Moment hierarchy for the transverse-field Ising ferromagnet on the square-hexagon-dodecagon lattice, J = (−1, −0.5, −1), h = 1.2

Spins 1/2 with Pauli matrices X, Y, Z sit on the infinite square-hexagon-dodecagon lattice (4.6.12). Its 2D cell has twelve sites (A1 to A12), and A10(−1,1) is A10 shifted by (−1,1) cells. Each cell's 18 bonds form three symmetry classes:
class 1, J₁ = −1: A1–A4, A2–A3, A5–A6, A7–A9, A8–A11, A10–A12 (making dimers)
class 2, J₂ = −0.5: A1–A2, A3–A4, A5–A11, A6–A8, A7–A10, A9–A12 (making dimers)
class 3, J₃ = −1: A1–A5, A2–A10(−1,1), A3–A8(0,1), A4–A9, A6–A7, A11–A12(−1,0) (making dimers)
H = Σ J ZᵢZⱼ − h Σ Xᵢ counts each bond once, with h = 1.2. Bound the ground-state energy per site, e.

Bounds and proved ranges are rounded outwards (lower ends down, upper ends up), and a tiny safety margin can shift even round values. Gaps and percentages come from the printed numbers.

Let z₁, z₂, z₃ be the means of ⟨ZZ⟩ over each class and x that of ⟨X⟩ over the sites. Then e = −0.5 z₁ − 0.25 z₂ − 0.5 z₃ − 1.2 x. A site's X term anticommutes with its half of its bonds, of norm 1.25. Their squares add, so e ≥ −√(1.2² + 1.25²) ≥ −1.7328.

Any state bounds e from above. These repeat a unit along the given cell vectors, perhaps with commuting or disjoint gates on top, so that interval arithmetic can evaluate them on the infinite lattice.
optimized unit | repeated by | e ≤
twelve unentangled spins | (1,0) (0,1) | −1.5379
twelve spins with 18 commuting gates exp(−iθSᶻSᶻ), one a bond, in local axes | (1,0) (0,1) | −1.5476
two 12-site clusters | (1,0) (1,−2) | −1.5478
one 12-site cluster joined by two 4-site gates | (1,0) (0,1) | −1.5487

The matrix ⟨P†Q⟩ over any list of operators is positive semidefinite in every state. A ground state averaged over symmetries keeps its energy, so entries can be equated under translations and 12 point operations, and many vanish or coincide by spin symmetries and time reversal. Optimizing over the remaining entries, or moments, is a semidefinite program, whose dual certificate is verified in interval arithmetic. The list is centred on A1, with 1 included, and reach is the sum of an operator's sites' distances from the centre, in bonds. For example, with A1, A4, A2, A5 as sites 0 to 3, the matrix's real part includes
P \ Q | Z₀ | Z₁ | Z₂ | Z₃ | iY₀
Z₀ | 1 | z₁ | z₂ | z₃ | x
Z₁ | z₁ | 1 | ⟨Z₁Z₂⟩ | ⟨Z₁Z₃⟩ | 0
Z₂ | z₂ | ⟨Z₁Z₂⟩ | 1 | ⟨Z₂Z₃⟩ | 0
Z₃ | z₃ | ⟨Z₁Z₃⟩ | ⟨Z₂Z₃⟩ | 1 | 0
iY₀ | x | 0 | 0 | 0 | 1

rung | operators added (how many) | moments | e ≥ | relative gap to −1.5487 | uncertified z₁, z₂, z₃, x | seconds
1 | X, Y, Z to reach 1 (12); H's own bond strings to reach 1 (3) | 25 | −1.6243 | 4.9% | 0.73, 0.71, 0.73, 0.60 | <0.1
2 | X, Y, Z to reach 3 (48); H's own bond strings to reach 3 (9) | 159 | −1.5829 | 2.2% | 0.74, 0.70, 0.74, 0.55 | <0.1
3 | other Pauli strings on bonds to reach 1 (24) | 324 | −1.5625 | 0.89% | 0.73, 0.71, 0.73, 0.55 | <0.1
4 | products of spins two steps apart to reach 2 (72) | 830 | −1.5573 | 0.56% | 0.73, 0.71, 0.73, 0.54 | 0.2
5 | three-spin products to reach 2 (81) | 1259 | −1.5554 | 0.43% | 0.73, 0.71, 0.73, 0.54 | 0.7
6 | X, Y, Z to reach 5 (111); H's own bond strings to reach 5 (18); other Pauli strings on bonds to reach 3 (72); three-spin products to reach 4 (270) | 6529 | −1.5513 | 0.17% | 0.74, 0.72, 0.74, 0.53 | 42
Three-spin products live on connected triples.

Starting from rung 5's −1.5554, each group of operators is either dropped or extended by one shell, and the extensions' gains were used to choose rung 6:
operators | e ≥ if dropped | next reach (how many) | moments | e ≥ if extended
X, Y, Z | −1.5584 | 4 (75) | 2196 | −1.5540
H's own bond strings | −1.5556 | 5 (18) | 1606 | −1.5553
other Pauli strings on bonds | −1.5559 | 3 (72) | 1854 | −1.5541
products of spins two steps apart | −1.5574 | not run | – | –
three-spin products | −1.5573 | 3 (243) | 2754 | −1.5531
Dropping X, Y, Z costs most, 0.003 or 45% of that rung's gap. Of the extensions that were run, that of three-spin products gains most, 0.0023 or 34% of that rung's gap. Adding other Pauli strings on bonds gained 0.0204 at first, but only 0.0005 of that is lost by dropping them now.

Rung 6 raises the −1.7328 found by hand to −1.5513, with a separate certificate that isn't printed. So −1.5513 ≤ e ≤ −1.5487, which is 0.0108 to 0.0134 below the unentangled state's −1.5379. Quantum Monte Carlo on 768 sites at temperature 1/10 gives an uncertified −1.5489 ± 0.0003. Minimizing and maximizing a mean under rung 5 and e ≤ −1.5487 bounds it too.
symmetry-averaged mean | rung 6, uncertified | best trial state | proved range
z₁ | 0.739 | 0.746 | 0.641 to 0.809
z₂ | 0.716 | 0.726 | 0.596 to 0.797
z₃ | 0.738 | 0.745 | not run
x | 0.528 | 0.518 | 0.454 to 0.625
ZZ on A1–A3 (2 steps) | 0.707 | not run | 0.581 to 0.793
ZZ on A1–A6 (2 steps) | 0.711 | not run | 0.592 to 0.793
ZZ on A1–A7 (3 steps) | 0.706 | not run | 0.576 to 0.794
ZZ on A1–A8 (3 steps) | 0.702 | not run | not run
ZZ on A1–A10 (4 steps) | 0.701 | not run | not run

At other values of h, rung 5 and a state with commuting gates, its repeating unit and angles chosen afresh for each row, give these bounds, beside the rung's uncertified means:
h | e ≥ | e ≤ | relative gap | z₁ | z₂ | z₃ | x | ZZ on A1–A3
0.45 | −1.2908 | −1.2906 | 0.015% | 0.97 | 0.97 | 0.97 | 0.18 | 0.97
0.7 | −1.3499 | −1.3491 | 0.059% | 0.92 | 0.92 | 0.92 | 0.29 | 0.91
0.95 | −1.4372 | −1.4342 | 0.21% | 0.84 | 0.83 | 0.84 | 0.41 | 0.83
1.45 | −1.7076 | −1.6913 | 0.96% | 0.59 | 0.54 | 0.59 | 0.68 | 0.52
1.7 | −1.8944 | −1.8682 | 1.4% | 0.43 | 0.35 | 0.43 | 0.81 | 0.31
2.2 | −2.3357 | −2.3206 | 0.65% | 0.26 | 0.16 | 0.26 | 0.93 | 0.11